Lower bounds from smaller clusters, for charges (+4, −1, −1, −1, −1) of masses (10, 5, 3, 3, 1)

Five point charges move in continuous three-dimensional space, with H = Σ pᵢ²/2mᵢ + Σᵢ<ⱼ qᵢqⱼ/rᵢⱼ and ħ = 1. Particles 1 to 5 have charges +4, −1, −1, −1, −1 and masses 10, 5, 3, 3, 1. E is the bottom of the spectrum, at zero total momentum, with identical particles symmetric in space. Labels such as 12 name groups of particles. Bound E by splitting H.

Bounds are rounded outwards (lower ones down, upper ones up). Gaps, and percentages of them, come from the printed numbers.

If H is split into pieces, E is at least the sum of their ground energies. An attraction −g/r with kinetic energy νk²/2, where the momentum k is conjugate to the separation, has the ground energy −g²/(2ν). An isolated pair has ν = 1/mᵢ + 1/mⱼ:
attracting pairs | g | ν | energy alone
12 | 4 | 0.3 | −80/3
13, 14 | 4 | 13/30 | −18.46
15 | 4 | 1.1 | −80/11

Drop the repulsions (23, 24, 25, 34, 35, 45) and divide each particle's kinetic energy equally among its attractions. Rounded down, the pairs get ν₁₂ = 0.225; ν₁₃ = ν₁₄ = 0.3583; ν₁₅ = 1.025, so E ≥ −½[16/0.225 + 2 × 16/0.3583 + 16/1.025] ≥ −88.02. Better, particle 1 gives all to 12. Then ν₁₂ = 0.3; ν₁₃ = ν₁₄ = 1/3; ν₁₅ = 1, and E ≥ −½[16/0.3 + 2 × 16/(1/3) + 16/1] ≥ −82.67.

At zero total momentum p₁ can be eliminated, and any combination Σcₙpₙ with cⱼ − cᵢ = 1 (and c₁ = 0) is conjugate to the separation of i and j. A semidefinite program picks
k₁₂ = p₂ + 0.192p₃ + 0.192p₄ + 0.239p₅, ν₁₂ = 0.292
k₁₃ = 0.094p₂ + p₃ + 0.106p₄ + 0.139p₅, ν₁₃ = 0.417
k₁₄ = 0.094p₂ + 0.106p₃ + p₄ + 0.139p₅, ν₁₄ = 0.417
k₁₅ = 0.018p₂ + 0.021p₃ + 0.021p₄ + p₅, ν₁₅ = 1.066
To three decimals, Σνk² is 0.3p₂² + 0.433p₃² + 0.433p₄² + 1.099p₅² + 0.2p₂·p₃ + 0.2p₂·p₄ + 0.2p₂·p₅ + 0.199p₃·p₄ + 0.2p₃·p₅ + 0.2p₄·p₅, and twice the kinetic energy is 0.3p₂² + 0.433p₃² + 0.433p₄² + 1.1p₅² + 0.2p₂·p₃ + 0.2p₂·p₄ + 0.2p₂·p₅ + 0.2p₃·p₄ + 0.2p₃·p₅ + 0.2p₄·p₅. Unrounded, the latter minus the former is positive semidefinite. So E ≥ −½[16/0.292 + 2 × 16/0.417 + 16/1.066] ≥ −73.28.

A triple can also keep part of a repulsion. Each takes a positive part of the kinetic form, which fixes its three ν (rounded here, with their shares of the isolated values; the rest of each is spent in triples that lack that pair). Its energy is at least inf (hφ)/φ for its Hamiltonian h and any φ > 0 (Barta). Here log φ is a polynomial of 255 terms in compactified distances, and Bernstein expansions verify the infimum. With optimized shares:
123 (and likewise 124): potential −1.78/r₁₂ − 1.88/r₁₃ + 1/r₂₃, with ν₁₂ = 0.1322 (44%), ν₁₃ = 0.1897 (44%), ν₂₃ = 0.1932 (36%). Its pair 12 alone would have −11.98, and the triple is above −15.293.
125: potential −0.44/r₁₂ − 1.28/r₁₅ + 1/r₂₅, with ν₁₂ = 0.03447 (11%), ν₁₅ = 0.27411 (25%), ν₂₅ = 0.25123 (21%). Its pair 15 alone would have −2.989, and the triple is above −3.026.
134: potential −1.6/r₁₃ − 1.6/r₁₄ + 1/r₃₄, with ν₁₃ = 0.1753 (40%), ν₁₄ = 0.1753 (40%), ν₃₄ = 0.2235 (34%). Its pair 13 alone would have −7.302, and the triple is above −9.761.
135 (and likewise 145): potential −0.52/r₁₃ − 1.36/r₁₅ + 1/r₃₅, with ν₁₃ = 0.06492 (15%), ν₁₅ = 0.40267 (37%), ν₃₅ = 0.38781 (29%). Its pair 15 alone would have −2.297, and the triple is above −2.319.
So E ≥ −2 × 15.293 − 3.026 − 9.761 − 2 × 2.319 ≥ −48.02.

From above, 300 correlated Gaussians give E ≤ −47.33, in ball arithmetic. Relative to that energy:
pieces | E ≥ | gap | seconds
pairs, equal shares | −88.02 | 86% | –
pairs, tuned shares | −82.67 | 75% | –
pairs, mixed momenta | −73.28 | 55% | 0.03
triples | −48.02 | 1.5% | 82
Thus −48.02 ≤ E ≤ −47.33, from the row for triples. Triples close 97% of the gap that pairs leave.

The rest is uncertified. The triples' own trial energies add up to −47.81, so up to about 30% of their gap comes from bounding them, and the rest from the splitting. With the repulsions dropped, the best triples would give about −73.0. In the Gaussian state the repulsion is 11.3 (23, 24), 1.17 (25), 4.44 (34) and 2.26 (35, 45), or 74% of the pairs' gap of 25.95. Each triple's mean in that state exceeds its bound. The last column is the loss, relative to |E|, of the best splitting without that triple and its copies.
triple | mean | excess, over all copies | loss without it
123 (×2) | −15.132 | 0.322 | 26%
125 | −2.953 | 0.073 | 3.7%
134 | −9.615 | 0.146 | 10%
135 (×2) | −2.253 | 0.132 | 7.9%

The relaxations' optimal ⟨1/r⟩, beside the Gaussian state's:
pairs | coupling | pairs' optimum | triples' optimum | Gaussians
12 | −4 | 13.7 | 12 | 12.5
13, 14 | −4 | 9.59 | 7.4 | 7.41
15 | −4 | 3.75 | 1.3 | 1.20
23, 24 | +1 | dropped | 5.4 | 5.67
25 | +1 | dropped | 1.2 | 1.17
34 | +1 | dropped | 4.2 | 4.44
35, 45 | +1 | dropped | 1.1 | 1.13